Weighted clusters for the spin-1 Heisenberg model on the square-hexagon-dodecagon lattice, J = (1, 0.8, 1)

Spins 1 sit on the infinite square-hexagon-dodecagon lattice (4.6.12). Its 2D cell has twelve sites (A1 to A12), and A10(−1,1) is A10 shifted by (−1,1) cells. Each cell's 18 bonds form three symmetry classes:
class 1, J₁ = 1: A1–A4, A2–A3, A5–A6, A7–A9, A8–A11, A10–A12 (making dimers)
class 2, J₂ = 0.8: A1–A2, A3–A4, A5–A11, A6–A8, A7–A10, A9–A12 (making dimers)
class 3, J₃ = 1: A1–A5, A2–A10(−1,1), A3–A8(0,1), A4–A9, A6–A7, A11–A12(−1,0) (making dimers)
H = Σ J Sᵢ·Sⱼ counts each bond once, with ħ = 1. Bound the ground-state energy per site, e.

Bounds are rounded outwards (lower ones down, upper ones up), and a tiny safety margin can shift even round values. Unless stated otherwise, gaps and percentages come from the printed numbers.

Let c₁, c₂, c₃ be the means of ⟨S·S⟩ over each class. Then e = 0.5 c₁ + 0.4 c₂ + 0.5 c₃. Adding angular momenta shows c₁ + c₃ ≥ −3 on a two-arm star (A1, A4, A5) and c₁ + c₂ + c₃ ≥ −4 on a three-arm star (A1, A2, A4, A5). Multiplying by 0.1 and 0.4 and summing gives e ≥ −1.9000.

Any state bounds e from above. These repeat a unit along the given cell vectors, perhaps with commuting or disjoint gates on top, so that interval arithmetic can evaluate them on the infinite lattice.
optimized unit | repeated by | e ≤
twelve unentangled spins | (1,0) (0,1) | −1.4 + 10⁻⁶
twelve spins with 18 commuting gates exp(−iθSᶻSᶻ), one a bond, in local axes | (1,0) (0,1) | −1.6550
one 10-site, one 8-site and one 6-site cluster | (1,0) (1,−2) | −1.6399
one 10-site, one 8-site and one 6-site cluster joined by four 3-site and five 2-site gates | (1,0) (1,−2) | −1.7110

For Anderson's cluster bound, spread one cell's total couplings, 6 for c₁, 4.8 for c₂ and 6 for c₃, over the matching terms in a cluster, to make an operator W. Averaged over its symmetry copies, ⟨W⟩ = 12e in the ground state, so e ≥ λ/12 for its lowest eigenvalue λ. The weights can be tuned, and other terms added with weights that cancel over equivalent places, since neither changes that average. These are five of 36 clusters tried with tuned weights, each the best trade-off of bound and simplicity in its size range, except IV, picked as a weaker contrast:
I, A1 with its three neighbours: A1, A4, A5, A2
II, a class-3 bond with its four neighbours: A1, A5, A4, A6, A2, A11
III, A1 with its three neighbours and four further sites: A1, A4, A5, A2, A3, A9, A6, A11
IV, a square with its four neighbours: A1, A2, A3, A4, A5, A9, A8(0,1), A10(−1,1)
V, a class-2 bond with its four neighbours and four further sites: A1, A2, A3, A4, A5, A10(−1,1), A9, A8(0,1), A6, A12(−1,1)

The table has certified lower bounds on e, with the number of free weights in brackets. The gap is from a row's best bound to the best trial state's energy, relative to that energy's magnitude, 1.7110.
cluster | sites | bonds by class | equal weights | tuned weights | added pair terms | added four-site terms | gap | seconds
I | 4 | 1+1+1 | −1.8712 | none free | none free | none free | 9.4% | <0.1
II | 6 | 2+2+1 | −1.8703 | none free | none free | none free | 9.3% | <0.1
III | 8 | 3+3+2 | −1.8678 | −1.8111 (5) | −1.7976 (32) | −1.7972 (80) | 5.0% | 11
IV | 8 | 2+2+4 | −1.8220 | none free | none free | none free | 6.5% | 0.1
V | 10 | 4+2+4 | −1.8875 | −1.8033 (3) | −1.7902 (20) | not run | 4.6% | 29
On V, tuned weights close 48% of the gap from −1.8875 and added pair terms 7.4%.

Number the sites of III from 1 to 8. Each row's terms share its weight evenly.
for | terms | equal weight | mean in a ground state of that W | tuned weight
c₁ | 1–2 | 2 | −1.063 | 3.8
c₁ | 3–7 | 2 | −1.350 | 1.9
c₁ | 4–5 | 2 | −1.612 | 0.3
c₂ | 1–4 | 1.6 | −1.182 | 1.9
c₂ | 2–5 | 1.6 | −1.064 | 1.4
c₂ | 3–8 | 1.6 | −1.215 | 1.5
c₃ | 1–3 | 3 | −1.322 | 4.3
c₃ | 2–6 | 3 | −1.620 | 1.7
Equal weights let c₁ be −1.612 on 4–5 but −1.063 on the equivalent 1–2. Tuning gives these two terms the weights 0.30 and 3.8, and both means become −1.307 in a mixture of the tuned W's lowest states. For total Sᶻ = 0, 1, 2, 3, 4, W's lowest levels are −21.7349, −21.7349, −21.7349, −20.4802, −18.4492, and no other sector goes below the least of them. With these rounded weights, interval Cholesky factorization proves W ≥ −21.7350, so e ≥ −1.8113. The table's −1.8111 comes from a separate certificate, with the weights tuned to seven decimals.

That optimum still tells apart operators that the lattice makes equivalent. Added terms equalize the sets (a), (b) and (c) in turn, each the best of up to four tried, using five of the 27 further free weights.
set | added terms | mean just before its turn | weight
(a) | S·S on 3–5 | −0.856 | −0.123
(a) | S·S on 4–6 | −1.108 | 0.123
(b) | S·S on 1–8 | 0.887 | −1.33
(b) | S·S on 3–4 | 0.961 | 0.375
(b) | S·S on 5–6 | 0.961 | 0.955
(c) | S·S on 1–5 | 0.931 | −1.806
(c) | S·S on 2–4 | 0.934 | 0.848
(c) | S·S on 7–8 | 0.967 | 0.958
The eight earlier weights are now 4.211, 1.763, 0.026, 2.312, 1.169, 1.319, 4.399, 1.601. With this rounding, W ≥ −21.5728, so e ≥ −1.7978, a gain of 0.0135. With unrounded weights, the three steps bring 26.9%, 57.5% and 15.6% of the gain. The table's −1.7976 comes from a separate certificate, with all 32 free weights tuned to seven decimals.

The best lower bound is the table's entry for V with added pair terms, whose certificate isn't printed. So −1.7902 ≤ e ≤ −1.7110, which is 0.3110 to 0.3902 below the unentangled state's −1.4. Quantum Monte Carlo on 768 sites at temperature 1/20 gives an uncertified −1.7254 ± 0.0004, 82% of the way from the lower bound to the upper.
uncertified mean | optimum of cluster V | best trial state | difference × coefficient in e
c₁ | −1.3094 | −1.2805 | 0.0145
c₂ | −1.2011 | −1.1402 | 0.0244
c₃ | −1.3099 | −1.2294 | 0.0403
The last column adds up to 0.0792, which is cluster V's gap.

Retuning cluster III, without added terms, at other values of J₂ gives these bounds, beside its uncertified means:
J₂ | e ≥ | c₁ | c₂ | c₃
0.2 | −1.5001 | −1.42 | −0.79 | −1.43
0.4 | −1.5893 | −1.38 | −0.98 | −1.40
0.6 | −1.6944 | −1.34 | −1.11 | −1.38
1 | −1.9371 | −1.27 | −1.30 | −1.31
1.2 | −2.0705 | −1.23 | −1.37 | −1.27
1.6 | −2.3553 | −1.16 | −1.48 | −1.19
Used as a trial state at another J₂, the original ground state has energy e + (0.5 c₂)(J₂ − 0.8), which can't be below that row's bound. Since e ≤ −1.7110, J₂ = 1.6 gives c₂ ≥ (−2.3553 + 1.7110)/0.4 ≥ −1.611 and J₂ = 0.2 gives c₂ ≤ (−1.5001 + 1.7110)/(−0.3) ≤ −0.703.